Density-matrix conditions for o-divinylbenzene in the Hubbard model

The molecule is C₁₀H₁₀, with the SMILES C=Cc1ccccc1C=C. Its 10 carbons, numbered in that order, have one π orbital each, and the 10 bonds are 1–2–…–10 and 3–8. The Hamiltonian is H = −t Σ hᵢⱼ + U Σ nᵢ↑nᵢ↓, where hᵢⱼ = Σσ (c†ᵢσ cⱼσ + h.c.) hops along a bond. Here t = 1 and U = 3, so energies are in units of t.

We bound E₀, the lowest energy of this finite lattice model with 10 π electrons and any spin, by minimizing ⟨H⟩ under conditions that every two-electron density matrix obeys. The dual solutions are verified in interval arithmetic.

Bounds are rounded outwards (lower ones down, upper ones up, after a tiny safety margin that can shift even round values). Gaps, gains and their percentages come from the printed numbers.

The Hückel levels are ±2.247, ±1.414 (twice), ±0.802 and ±0.555, so 10 free electrons close a shell below a gap of 1.110. The best determinant found, which breaks spin symmetry with |n↑ − n↓| up to 0.77, gives E₀ ≤ −5.913 and a Lanczos vector of spin 0 over 63,504 determinants gives E₀ ≤ −7.102, a correlation energy of 1.189.

Averaged over spin rotations and the symmetry (1↔10, 2↔9, 3↔8, 4↔7, 5↔6), the one- and two-electron density matrices have 1355 distinct entries, which fix ⟨H⟩ and are tied by ⟨Σnᵢ⟩ = 10 and ⟨c†c(Σnᵢ − 10)⟩ = 0. Condition D asks for ⟨A†A⟩ ≥ 0 for every combination A of products cc, which gives blocks of 55 singlet and 45 triplet pairs. Alone, it lets all 45 electron pairs take the ground state of two electrons with the one-body terms divided by 9. That energy is at least −0.4476 for a singlet and −0.4068 for a triplet, so E₀ ≥ 45×(−0.4476) = −20.1420. This puts 8.54 electrons in one orbital.

Q does the same for c†c†, and G for c†c less a constant, with 100 charge and 100 spin operators. T1 and T2 ask for ⟨A†A + AA†⟩ ≥ 0 with A made of ccc or of c†cc, in which three-electron terms cancel. Here their terms lie on at most two atoms or on one of the 12 connected triples. Symmetry splits the blocks further.

conditions | largest block | seconds | E₀ ≥ | gap/correlation energy
DQ | 30 | 2.3 | −9.356 | 190%
DG | 50 | 6.8 | −7.402 | 25%
DQG | 50 | 8.2 | −7.350 | 21%
DQG + T1 | 57 | 9.2 | −7.259 | 13%
DQG + T2 terms within a bond | 50 | 8.2 | −7.350 | 21%
DQG + T2 terms on any two atoms | 140 | 13 | −7.240 | 12%
DQG + T1 + T2 | 176 | 22 | −7.176 | 6.2%

The optima found violate the missing conditions by these lowest eigenvalues, for A with a unit vector of coefficients over distinct products of spin orbitals.

optimum | Q (singlet, triplet) | G (charge, spin) | T1 (spin ½, 3/2) | T2 (spin ½, 3/2)
D | −3.6, −3.6 | −8.4, −34 | −3.2, −2.5 | −19, −18
DQ | imposed | −0.59, −0.59 | −0.12, −0.056 | −0.60, −0.49
DG | −0.059, −0.012 | imposed | −0.025, −0.0029 | −0.035, −0.017
DQG | imposed | imposed | −0.010, −0.0027 | −0.019, −0.016
DQG + T1 | imposed | imposed | imposed | −0.015, −0.017

A most violated T2 operator at the DQG optimum has 26%, 69% and 5% of its weight on one, two and three atoms. Of the 0.174 that T1 and T2 gain together, T1 alone brings 52% and T2 within bonds 0%. Taking one block out of DQG lowers its unrounded bound by 0.267 for G's spin block, 0.143 for G's charge block, 0.040 for D's singlets and 0.040 for Q's singlets, and by under 0.001 for D's triplets or Q's triplets. Some of the uncertified optimal moments compare with the symmetry-averaged trial state's as follows.

moment | DQ | DQG | all five | trial state
⟨n₁↑n₁↓⟩ | 0.063 | 0.098 | 0.102 | 0.104
⟨n₂↑n₂↓⟩ | 0.064 | 0.123 | 0.127 | 0.128
⟨n₃↑n₃↓⟩ | 0.073 | 0.137 | 0.154 | 0.161
⟨n₄↑n₄↓⟩ | 0.072 | 0.128 | 0.138 | 0.145
⟨n₅↑n₅↓⟩ | 0.071 | 0.131 | 0.140 | 0.145
⟨h₁₂⟩ | 1.646 | 1.445 | 1.472 | 1.500
⟨h₂₃⟩ | 0.657 | 0.792 | 0.751 | 0.712
⟨h₃₄⟩ | 1.112 | 1.067 | 1.095 | 1.108
⟨h₃₈⟩ | 1.030 | 0.978 | 1.022 | 1.039
⟨h₄₅⟩ | 1.198 | 1.167 | 1.171 | 1.183
⟨S₁·S₂⟩ | −1.168 | −0.497 | −0.502 | −0.515
⟨S₂·S₃⟩ | −0.226 | −0.162 | −0.128 | −0.105
⟨S₃·S₄⟩ | −0.570 | −0.251 | −0.253 | −0.247
⟨S₃·S₈⟩ | −0.494 | −0.202 | −0.211 | −0.211
natural occupation 4 | 1.888 | 1.790 | 1.788 | 1.805
natural occupation 5 | 1.888 | 1.721 | 1.735 | 1.764
natural occupation 6 | 0.112 | 0.279 | 0.265 | 0.236
natural occupation 7 | 0.112 | 0.210 | 0.212 | 0.195

As U varies, the first three rungs give these lower bounds.

U | best determinant | trial spin | E₀ ≤ | DQ | DG | DQG | last gap/correlation energy
−4 | −24.659 | 0 | −25.902 | −180.001 | −26.340 | −26.270 | 30%
1 | −10.364 | 0 | −10.560 | −11.170 | −10.600 | −10.592 | 16%
2 | −7.868 | 0 | −8.644 | −10.130 | −8.796 | −8.766 | 16%
4 | −4.659 | 0 | −5.902 | −8.738 | −6.333 | −6.270 | 30%
8 | −2.454 | 0 | −3.333 | −7.062 | −3.916 | −3.864 | 60%
16 | −1.244 | 0 | −1.731 | −5.286 | −2.179 | −2.154 | 87%